Ground-state bootstrap of four planar rotors with antiferromagnetic coupling

The angles φⱼ have period 2π, and nⱼ = −i ∂/∂φⱼ has no cut-off. H = 0.5n₁² + n₂² + n₃² + n₄² + V, with
  V = 4 cos(φ₁ − φ₄) + 4 cos(φ₂ − φ₄) + 4 cos(φ₃ − φ₄) + 2 cos 3φ₂.
Bound the ground energy E₀ on both sides.

Bounds are rounded outwards (lower ones down, upper ones up). Gaps and growth factors come from the printed numbers.

The ground state is invariant under (φ₁, φ₂, φ₃, φ₄) → (−φ₁, −φ₂, −φ₃, −φ₄). For an angle θ, write i[H, θ] = 2κm with [θ, m] = i, and V′ = i[m, V]. The stationarity of m sin tθ is the recursion 2κt⟨m cos tθ m⟩ = ⟨V′ sin tθ⟩ − ½κt³⟨cos tθ⟩. For instance, at t = 1:
  θ = φ₁ − φ₄: κ = 1.5, m = (n₁ − 2n₄)/3, V′ = (−12 sin(φ₁ − φ₄) − 8 sin(φ₂ − φ₄) − 8 sin(φ₃ − φ₄))/3
    ⟨m cos θ m⟩ = (−24 − 9⟨cos(φ₁ − φ₄)⟩ − 16⟨cos(φ₁ − φ₃)⟩ − 16⟨cos(φ₁ − φ₂)⟩ + 24⟨cos(2φ₁ − 2φ₄)⟩ + 16⟨cos(φ₁ + φ₂ − 2φ₄)⟩ + 16⟨cos(φ₁ + φ₃ − 2φ₄)⟩)/36
  θ = 3φ₂: κ = 9, m = (1/3)n₂, V′ = (−4 sin(φ₂ − φ₄) − 6 sin 3φ₂)/3
    ⟨m cos θ m⟩ = (−6 − 27⟨cos 3φ₂⟩ − 4⟨cos(2φ₂ + φ₄)⟩ + 4⟨cos(4φ₂ − φ₄)⟩ + 6⟨cos 6φ₂⟩)/108
  θ = φ₂ − φ₄: κ = 2, m = 0.5n₂ − 0.5n₄, V′ = −2 sin(φ₁ − φ₄) − 4 sin(φ₂ − φ₄) − 2 sin(φ₃ − φ₄) − 3 sin 3φ₂
    ⟨m cos θ m⟩ = −0.5 − 0.25⟨cos(φ₁ − φ₂)⟩ − 0.25⟨cos(φ₂ − φ₄)⟩ − 0.25⟨cos(φ₂ − φ₃)⟩ − 0.375⟨cos(2φ₂ + φ₄)⟩ + 0.25⟨cos(φ₁ + φ₂ − 2φ₄)⟩ + 0.5⟨cos(2φ₂ − 2φ₄)⟩ + 0.25⟨cos(φ₂ + φ₃ − 2φ₄)⟩ + 0.375⟨cos(4φ₂ − φ₄)⟩

For a real periodic F, H is the local energy ε = (H exp F)/exp F plus a positive form in the operators ∂ⱼ − ∂ⱼF. Take
  F = −0.8 cos(φ₁ − φ₄) − 0.6 cos(φ₂ − φ₄) − 0.7 cos(φ₃ − φ₄) − 0.2 cos 3φ₂
  ∂₁F = 0.8 sin(φ₁ − φ₄)
  ∂₂F = 0.6 sin(φ₂ − φ₄) + 0.6 sin 3φ₂
  ∂₃F = 0.7 sin(φ₃ − φ₄)
  ∂₄F = −0.8 sin(φ₁ − φ₄) − 0.6 sin(φ₂ − φ₄) − 0.7 sin(φ₃ − φ₄)
  ε = −1.51 + 2.8 cos(φ₁ − φ₄) − 0.56 cos(φ₁ − φ₃) − 0.48 cos(φ₁ − φ₂) + 2.8 cos(φ₂ − φ₄) − 0.42 cos(φ₂ − φ₃) + 2.6 cos(φ₃ − φ₄) + 0.2 cos 3φ₂ − 0.36 cos(2φ₂ + φ₄) + 0.48 cos(2φ₁ − 2φ₄) + 0.48 cos(φ₁ + φ₂ − 2φ₄) + 0.56 cos(φ₁ + φ₃ − 2φ₄) + 0.36 cos(2φ₂ − 2φ₄) + 0.42 cos(φ₂ + φ₃ − 2φ₄) + 0.49 cos(2φ₃ − 2φ₄) + 0.36 cos(4φ₂ − φ₄) + 0.18 cos 6φ₂
A sum of squares proves ε ≥ −9.5, so E₀ ≥ −9.5. With more harmonics,
  F = −0.9 cos(φ₁ − φ₄) + 0.33 cos(φ₁ − φ₃) − 0.61 cos(φ₂ − φ₄) − 0.73 cos(φ₃ − φ₄) − 0.17 cos 3φ₂ − 0.05 cos(φ₁ + φ₃ − 2φ₄)
  ε = −1.7311 + 2.7814 cos(φ₁ − φ₄) − 0.162 cos(φ₁ − φ₃) − 0.549 cos(φ₁ − φ₂) + 2.78 cos(φ₂ − φ₄) − 0.4453 cos(φ₂ − φ₃) + 2.576 cos(φ₃ − φ₄) + 0.47 cos 3φ₂ − 0.3111 cos(2φ₂ + φ₄) + 0.61575 cos(2φ₁ − 2φ₄) − 0.1485 cos(2φ₁ − φ₃ − φ₄) + 0.081675 cos(2φ₁ − 2φ₃) + 0.549 cos(φ₁ + φ₂ − 2φ₄) + 0.382 cos(φ₁ + φ₃ − 2φ₄) − 0.2409 cos(φ₁ − 2φ₃ + φ₄) − 0.061 cos(φ₁ − φ₂ + φ₃ − φ₄) + 0.3721 cos(2φ₂ − 2φ₄) + 0.4453 cos(φ₂ + φ₃ − 2φ₄) + 0.52465 cos(2φ₃ − 2φ₄) + 0.3111 cos(4φ₂ − φ₄) + 0.1125 cos(2φ₁ + φ₃ − 3φ₄) + 0.061 cos(φ₁ + φ₂ + φ₃ − 3φ₄) + 0.1095 cos(φ₁ + 2φ₃ − 3φ₄) + 0.13005 cos 6φ₂ + 0.006875 cos(2φ₁ + 2φ₃ − 4φ₄)
Now ε ≥ −8.8, so E₀ ≥ −8.8.

At level L, an operator O combines products of up to L of V's exponentials, and of up to L − 1 with one nⱼ. Every state has ⟨O†O⟩ ≥ 0, and the ground state is stationary and has ⟨O†[H, O]⟩ ≥ 0 too. The least and greatest ⟨H⟩ that they allow bound E₀, by exactly checked semidefinite duals. The gap is from the lower bound to the best trial energy, relative to the zero-point energy, E₀ − min V ≈ 6.72.

L | operators | lower, from ⟨O†O⟩ alone | lower | upper | gap | seconds
1 | 13 | −8.17 | −7.88 | none | 0.089 | 0.1
2 | 77 | −7.366 | −7.316 | 2.28 | 0.0052 | 28

Trial states give E₀ ≤ −6.70 (a product state) and E₀ ≤ −7.281 (all |nⱼ| ≤ 9). With constraints left out at level 2:

restriction | lower | distance from the best trial energy grows by
⟨O†[H, O]⟩ ≥ 0 only at level 1, stationarity kept | −7.343 | ×1.8
no new operator uses φ₁ − φ₄ | −7.42 | ×4.0
no new operator uses 3φ₂ | −7.46 | ×5.1

The constraints bound other means too. The last two columns are uncertified.

mean of | certified at level 2, with ⟨H⟩ ≤ the trial energy | an optimum of ⟨O†O⟩ ≥ 0 at level 1 | product state
cos(φ₁ − φ₄) | [−0.807, −0.788] | −0.81 | −0.77
cos(φ₂ − φ₄) | [−0.790, −0.758] | −0.79 | −0.78
cos(φ₃ − φ₄) | [−0.770, −0.745] | −0.77 | −0.72
cos 3φ₂ | [−0.35, −0.23] | −0.43 | −0.37

Second-order perturbation theory gives −13.56, which is provably too low. The harmonic approximation min V + ½Σω, with min V ≈ −14 and ω ≈ 1.13, 2.45, 5.06, 6.86, gives −6.25, which is provably too high.